Relaxation rate of a kinetically constrained three-state chain

In equilibrium the sites of an infinite chain independently hold 0, 1 or 2, with probabilities 1/2, 1/4 and 1/4. Site i is redrawn at rate 1 in the surroundings 0·1, 1·1, 2·0, 2·1, 2·2 (the dot is site i), and is frozen otherwise. Bound the generator's gap Δ.

All bounds are rounded outwards (lower ones down, upper ones up). The percentage width comes from the printed bounds.

Minus the generator is H = Σhᵢ, where hᵢ = g(1 − average over site i), and the rate g depends on the context, which is written with a dot for that site. A site with 1 on its right is always mobile, so that string can spread to free any site, and only constants are invariant.

On 2 free sites (in parentheses) between fixed ones, the nonzero blocks of H are
0(00,01,02,10,11,12,20,21,22)1 (and 3 more with this spectrum): [[2,−1,−1,0,0,0,0,0,0], [−2,5,−1,0,−1,0,0,−1,0], [−2,−1,3,0,0,0,0,0,0], [0,0,0,2,−1,−1,0,0,0], [0,−2,0,−2,6,−1,0,−1,0], [0,0,0,−2,−1,3,0,0,0], [0,0,0,0,0,0,2,−1,−1], [0,−2,0,0,−1,0,−2,6,−1], [0,0,0,0,0,0,−2,−1,3]]/4, characteristic polynomial x(x − 1)⁴(4x² − 8x + 1)², eigenvalues 0, (2 − √3)/2 (×2), 1 (×4), (2 + √3)/2 (×2)
0(01,11,20,21,22)0 (and 3 more with this spectrum): [[2,−1,0,−1,0], [−2,3,0,−1,0], [0,0,2,−1,−1], [−2,−1,−2,6,−1], [0,0,−2,−1,3]]/4, eigenvalues 0, 1/4, 1 (×2), 7/4
2(00,01,02,10,11,12,20,21,22)1: [[4,−1,−1,−1,0,0,−1,0,0], [−2,5,−1,0,−1,0,0,−1,0], [−2,−1,5,0,0,−1,0,0,−1], [−2,0,0,5,−1,−1,−1,0,0], [0,−2,0,−2,6,−1,0,−1,0], [0,0,−2,−2,−1,6,0,0,−1], [−2,0,0,−1,0,0,5,−1,−1], [0,−2,0,0,−1,0,−2,6,−1], [0,0,−2,0,0,−1,−2,−1,6]]/4, eigenvalues 0, 1 (×4), 2 (×4)

Upper bounds. A test function Σₓe^(ikx)uₓ gives Δ ≤ f/S, its Dirichlet form over its variance, per site. Below, [w] is 1 where the string w occurs and 0 elsewhere. For u = [000] at k = 0, f sums probability × rate × |change|² over one direction of each move that contributes: 00(1→0)1 1/64 × 1/2 × 1; 00(2→0)1 1/64 × 1/2 × 1; 2(1→0)00 1/64 × 1/2 × 1; 2(2→0)00 1/64 × 1/2 × 1. S is the Fourier sum of the covariances at all distances. The best few distinct bounds from each length of string, with k the best multiple of π/2 or π/3 for each u:
u | mean | covariance at distance 0, 1, … | k | S | f | Δ ≤
[0] | 1/2 | 1/4 | 0 | 1/4 | 7/64 | 7/16
[00] | 1/4 | 3/16, 1/16 | 0 | 5/16 | 1/16 | 1/5
[02] | 1/8 | 7/64, −1/64 | π | 9/64 | 5/128 | 5/18
[000] | 1/8 | 7/64, 3/64, 1/64 | 0 | 15/64 | 1/32 | 2/15
[002] | 1/16 | 15/256, −1/256, −1/256 | π/2 | 17/256 | 5/256 | 5/17
Optimizing u on 1, 2, 3, 4, 5 sites (2, 6, 18, 54, 162 parameters, 0.1 s) gives Δ ≤ 7/16, 0.104, 0.0593, 0.0417, 0.0299 at k = 0, π, π, 0, 0.

Lower bounds. Let εₘ be the least nonzero level of m consecutive terms with the worst fixed boundary. Terms more than 1 apart commute, so their products are ≥ 0, and ‖h‖ ≤ 1. Squaring the block and adding its translates, as Knabe did, then gives Δ ≥ (mεₘ − 1)/(m − 1), which no length below makes positive. More flexibly, a semidefinite program makes Σᵢⱼhᵢhⱼ/(m − |i − j|) − γΣhᵢ/m + Y⊗1 − 1⊗Y ≥ 0 on the block, where Y acts on the excited states of m − 1 terms, within each class of strings that they connect. Over all translates Y cancels and only distant products are missing, so H² ≥ γH and Δ ≥ γ.
m | largest matrix | εₘ ≥ | that boundary | unknowns in Y | γ | seconds
2 | 9 | 0.1339 | 0…1 | 15 | fails (≈ −0.71) | 0.03
3 | 27 | 0.0168 | 0…0 | 220 | fails (≈ −0.072) | 0.09
4 | 81 | 0.0222 | 0…1 | 2767 | 0.000205 | 7
5 | 243 | 0.0151 | 0…1 | – | not run | 0.3

What mattered at m = 4. Each version of that inequality is limited by a worst block state (uncertified), whose products at distance 0, 1, … add up to about the best γ, in units of its energy. With Y = 0 it has 12, 38, 38, 12% of its energy on successive terms (averaged over degenerate states), whereas Y forces equal shares.
version | % of its energy in the leading contexts | products by distance | γ
Y = 0 | 2·1: 38, 0·1: 20, 2·0: 20, 1·1: 11, the rest: 11 | 1.000, −1.299, 0.002, 0.0002 | none
no products beyond distance 1 | 0·1: 32.9, 2·0: 32.9, 1·1: 15.6, 2·2: 15.6, the rest: 3.0 | 1.000, −1.205 | none
full | 0·1: 40, 2·0: 40, 1·1: 9, 2·2: 9, the rest: 2 | 1.0000, −1.1318, 0.1259, 0.0061 | 0.000205

So 0.000205 ≤ Δ ≤ 0.0299, a width of 99% of the upper bound.